Temple's bound with a proved gap for the anion of 4-pyrone in the Hubbard model

The neutral parent is C₅H₄O₂, with the SMILES O=C1C=COC=C1. Its seven heavy atoms, numbered in that order, have one π orbital each, and the seven bonds are 1–2–…–7 and 2–7. The Hamiltonian is H = −t Σ hᵢⱼ + Σ εᵢnᵢ + U Σ nᵢ↑nᵢ↓, where hᵢⱼ = Σσ (c†ᵢσ cⱼσ + h.c.) hops along a bond. Here t = 1 and U = 0.5, so energies are in units of t. The site energy εᵢ is −1 on oxygen 1, −2.25 on oxygen 5, and 0 elsewhere.

With nine π electrons and total spin 1/2, this finite lattice model has 490 multiplets, with energies E₀ ≤ E₁ ≤ …. We bound E₀ from both sides, using only products of the Hamiltonian with vectors.

Bounds are rounded outwards: lower ones (including Temple's ρ) down, and upper ones (the mean energies) up. Differences and percentages come from the printed numbers.

Temple's inequality says that a state with mean energy m and variance σ² gives E₀ ≥ m − σ²/(ρ − m), provided that m < ρ ≤ E₁. It follows from ⟨(H − E₀)(H − ρ)⟩ ≥ 0. A Ritz value for E₁ is an upper bound, so it can't serve as ρ. But the repulsion is positive, so no level Eⱼ falls as U grows, with the site energies held fixed, and at U = 0 all are known. The Hückel levels are −3.0257, −2.0194, −1, −0.8012, 0.6589, 1 and 1.9374. Listing their occupations from the lowest up, the free doublets begin:

level | occupations | energy
E₀ | 22221 | −13.0337
E₁ | 222201 | −12.6926
E₂ | 2222001 | −11.7552
E₃ | 22212 | −11.5736
E₄ | 22122 | −11.3748
E₅–E₆ | 222111 | −11.2325
E₇–E₈ | 221211 | −11.0337

The free E₁ gives ρ = −12.693, but at U = 0.5 the best trial state has m = −11.5376409, which is above it. So start from E₇ ≥ −11.034 and raise U in steps, with the start and the steps planned from the numerical low spectrum up to the final U. Eⱼ ≥ x means that at most j levels lie below x, so finding i of them in a window under x leaves at most j − i below the window, there and at all larger U. Residuals verify each value to 10⁻⁴ (<0.01 s in all, without the planning).

U | known | eigenvalues found below that | conclusion
0.05 | E₇ ≥ −11.034 | −11.0843, −11.0884, −11.2164 | E₄ ≥ −11.217
0.1 | E₄ ≥ −11.217 | −11.2769 | E₃ ≥ −11.277
0.15 | E₃ ≥ −11.277 | −11.3040 | E₂ ≥ −11.305
0.45 | E₂ ≥ −11.305 | −11.35891 | E₁ ≥ −11.360

So ρ = −11.360 is valid at U = 0.5, whereas such a chain from E₃ or E₄ is estimated to end near −11.65 or −11.51. The trial states are Lanczos vectors grown from the free ground doublet, which has Σ⟨nᵢ↑nᵢ↓⟩ = 0.832 + 0.273 + 2×0.293 + 2×0.258 + 0.837 = 3.044, and so m ≈ −13.0337 + 0.5×3.044. The tridiagonal matrix begins with −11.51, −6.45, −5.95, −5.08, −2.97 on its diagonal and 0.34, 1.75, 2.33, 3.23 beside it. Lehmann's bound is Temple's for the vector of the same Krylov space that makes it highest. Widths are shares of the 0.0266 that m gains in all.

Lanczos steps | m ≥ E₀ | σ² | ρ − m | Temple | width | Lehmann | width
0 | −11.511 | 0.114 | 0.151 | −12.27 | 2853% | −12.27 | 2853%
1 | −11.5341 | 0.0135 | 0.1741 | −11.612 | 293% | −11.604 | 263%
2 | −11.5368 | 0.00293 | 0.1768 | −11.554 | 65% | −11.551 | 53%
3 | −11.5374 | 0.00106 | 0.1774 | −11.5434 | 23% | −11.5415 | 15%
4 | −11.53758 | 0.000289 | 0.17758 | −11.5393 | 6.5% | −11.5388 | 4.6%
6 | −11.5376363 | 0.000022 | 0.1776363 | −11.53777 | 0.50% | −11.537725 | 0.33%
8 | −11.5376409 | 0.0000028 | 0.1776409 | −11.537657 | 0.061% | −11.537652 | 0.042%

Taking E₀ ≈ −11.5376409, after one step the upper bound is off by 0.0035 and Temple's by 0.074. The inequality allows the admixed states to sit at ρ, 0.178 above E₀, while their typical excitation energy σ²/(m − E₀) is 0.0135/0.0035 ≈ 3.9. The numerical E₁ ≈ −11.213 in place of ρ would narrow Temple's last bracket by a factor of 1.83. Temple's last bound is −11.537657, and Lehmann's best gives −11.537652 ≤ E₀ ≤ −11.5376409. This doublet is nondegenerate, with the next at least 0.1776409 higher.